Ground-state energy of a 3:1:1 mixture of parallel dipoles with Z = 3, 6 and 20 in 2 dimensions

Classical parallel dipoles of the species P, Q and R, with moments Z = 3, 6 and 20, fill a plane in the proportions 3:1:1. The pair energy is Z_i Z_j/r³. The dipoles are normal to the plane, and there is one per unit area on average. Bound E₀, the infimum of the energy per formula unit P₃QR over all periodic arrangements, with any cell.

Bounds are rounded outwards (lower ones down, upper ones up). Gaps and other differences come from the printed bounds.

Write 1/r³ = (2/√π) ∫ √τ exp(−τr²) dτ. Each Gaussian is nonnegative and so is its transform, so it contributes at least the larger of 0 and ½[245π/τ − 463], from the mean density and ΣZ² = 463. They cross at τ = (245/463)π. Integrating gives Onsager's smearing bound, E₀ ≥ (4π/3) × 463 × (245/463)^(3/2) ≥ 746.

A crystal with the energy ε per particle at density 1 has ερ^(3/2) at density ρ. Coexisting crystals at equal pressure then have the mean energy ⟨ε^(2/5)⟩^(5/2), so the table gives ε^(2/5). It has the pure crystals and the best compounds tried (overall or for this composition), whose free parameters are tuned within a range.
formula | structure type | if unmixed | change | value, at most
P | triangular | – | – | 4.37421
Q | triangular | – | – | 7.61594
R | triangular | – | – | 19.95384
PR | checkerboard | 12.16403 | −0.14 | 12.02820
PR | alternating rows (b/a = 1.3) | 12.16403 | −0.078 | 12.08640
PQR | three-sublattice | 10.64800 | −0.070 | 10.57790
P₂R | double rows (b/a = 2.51) | 9.56742 | −0.15 | 9.41469
P₂R | centred honeycomb | 9.56742 | −0.13 | 9.43765
P₃R | centred kagome | 8.26912 | −0.052 | 8.21718
P₄R | squares in squares | 7.49014 | −0.13 | 7.36266
Q₄R | squares in squares | 10.08352 | −0.062 | 10.02160
The lowest combination with the right composition is (3/4) P₄R + (1/4) Q₄R, with E ≤ 912.87. Here P₄R is p4mm with a = 2.141, R at (0, 0), P at (0.227, 1/2). Here Q₄R is p4mm with a = 2.498, R at (0, 0), Q at (0.211, 1/2).

More generally, replace each pair energy by a smooth h_ij(r) that is no larger. If the matrix of Fourier transforms ĥ_ij(k) is positive semidefinite, the sum of h over all pairs and self-pairs is a sum of squares over k, so keeping k = 0 alone gives E₀ ≥ [Σ n_i n_j ĥ_ij(0)/5 − Σ n_i h_ii(0)]/2, where n = 3, 1, 1. A semidefinite program takes h_ij as a Gaussian-smoothed pair energy plus a polynomial in r² times a Gaussian, and interval arithmetic verifies it. Its dual is the relaxed optimum, a set of neighbour shells (uncertified, and counted only above 0.02 neighbours) that no crystal need have. The table has the nearest shell of the pairs with R. Gaps are relative to the size of the upper bound.
method | R around P | R around Q | R around R | lower bound | gap | seconds (per Gaussian width)
Gaussians | – | – | – | 746 | 18% | –
degree 3 | 3.28 at 1.29 | 1.63 at 1.48 | – | 900.3 | 1.4% | 1.5
degree 7 | 2.53 at 1.21 | 1.28 at 1.36 | – | 907.52 | 0.59% | 2.6
degree 15 | 2.52 at 1.21 | 1 at 1.35 | 5.98 at 2.26 | 907.91 | 0.54% | 6.8
degree 25 | 2.44 at 1.21 | 1.22 at 1.35 | 5.13 at 2.25 | 908.00 | 0.53% | 11
So 908.00 ≤ E₀ ≤ 912.87. For comparison, P₄R has 2 P around P at 0.83, 2 R around P at 1.18 and 4 R around R at 2.14; Q₄R has 2 Q around Q at 1.02, 2 R around Q at 1.36 and 4 R around R at 2.50.

Do the species mix? For one species with Z = 1 at density 1, the same method proves an energy ε of at least 4.4463725 per particle. By scaling, a fully separated state, whatever its crystals, has E ≥ 5[Σ n (Z²ε)^(2/5)/5]^(5/2) ≥ 944.77, and the pure crystals above give E ≤ 944.78. The combination above is lower, so mixing saves between 31.9 and 36.78 per formula unit.